Barta's bound for the Heisenberg model on a 13-site fragment of the honeycomb lattice

For 13 spins 1/2, H = Σ Sᵢ·Sⱼ over 12 bonds: 1–3, 2–3, 2–4, 4–5, 5–6, 5–7, 7–8, 8–9, 8–10, 10–11, 11–12, 12–13. Bound the lowest energy E with total Sᶻ = 1/2, and the step from E to the lowest energy with Sᶻ = 3/2.

Bounds are rounded outwards (lower ones down, upper ones up) unless marked “about”. Errors and the step's range come from the printed bounds.

Rotating the sublattice {1,2,5,8,11,13} by π about z (Marshall) makes every exchange element −1/2, so E ≥ min Hψ/ψ for any ψ > 0 on the 1716 configurations with 6 spins down. By Lieb–Mattis the ground state has spin (7 − 6)/2 = 1/2, so E is its energy. If a counts antiparallel bonds, ψ = 1 has Hψ/ψ = 3 − a. As a is at most 12 and averages 12×2×6×7/(13×12) = 84/13, −9 ≤ E ≤ −3.461.

Take ψ = tᵃ with t = 1.38. Exchanging an antiparallel bond's spins adds −½t^(the change in a) to the diagonal energy. The worst configuration at each a:
a | configurations | down spins of the worst | Hψ/ψ
12 | 1 | {1,2,5,8,11,13} | −3 − ½(2t⁻¹ + 6t⁻² + 4t⁻³) ≥ −6.061
11 | 8 | {1,2,5,8,10,12} | −2.5 − ½(2 + 3t⁻¹ + 4t⁻² + 2t⁻³) ≥ −6.018
10 | 45 | {3,4,6,8,10,12} | −2 − ½(t + 3 + 3t⁻¹ + 3t⁻²) ≥ −6.065
9 | 142 | {1,4,5,9,10,12} | −1.5 − ½(t² + 2t + 2 + 2t⁻¹ + 2t⁻²) ≥ −6.082
8 | 270 | {1,4,5,8,10,13} | −1 − ½(2t² + 2t + 2 + 2t⁻¹) ≥ −6.010
7 | 384 | {1,4,5,9,11,12} | −0.5 − ½(3t² + 3t + 1) ≥ −5.927
6 | 372 | {1,4,5,7,11,12} | −½(t³ + 3t² + 2t) ≥ −5.551
5 | 280 | {1,4,5,6,10,11} | 0.5 − ½(2t³ + 2t² + t) ≥ −4.723
4 | 151 | {2,4,5,6,10,11} | 1 − ½(2t³ + 2t²) ≥ −3.533
3 | 52 | {1,2,3,7,8,9} | 1.5 − ½(2t³ + t²) ≥ −2.081
2 | 9 | {1…5,7} | 2 − ½(t³ + t²) ≥ −0.267
1 | 2 | {1…6} | 2.5 − ½(t³) ≥ 1.185
So E ≥ −6.082. Raising t worsens the row a = 9, and lowering it a = 10. Numerically, those values of a hold 24% and 27% of the true state's weight.

For comparison, H is the sum of the stars of 1, 2 and 3 bonds around {1,2,5,8,11,13}, with the minima −(1 + 2)/4, −(2 + 2)/4 and −(3 + 2)/4, so E ≥ −2×0.75 − 2×1 − 2×1.25 = −6.

The eigenvector certifies −5.39771 ≤ E ≤ −5.39770. Barta's and Rayleigh's bounds, each optimized, with parameters counted after symmetry and errors relative to that upper end:
  tᵃ (1 parameter): −6.078 (13%) and −5.013 (7.1%)
  a factor per bond and site (12 parameters, 0.1 s): −5.707 (5.7%) and −5.225 (3.2%)
  + pairs at distance 2 (19 parameters, 0.1 s): −5.655 (4.8%) and −5.294 (1.9%)
  + all pairs (41 parameters, 0.4 s): −5.487 (1.7%) and −5.3952 (0.046%)
Rayleigh's best t is about 1.741, and at its unrounded value Barta's bound is about −8.9.

With 5 spins down, such functions give [−5.048, −4.903]. So by them alone the step lies between −5.048 + 5.3952 = 0.3472 and −4.903 + 5.487 = 0.584. That sector's eigenvector certifies [−4.92151, −4.92150], and the two eigenvectors narrow the difference to [0.47619, 0.47621].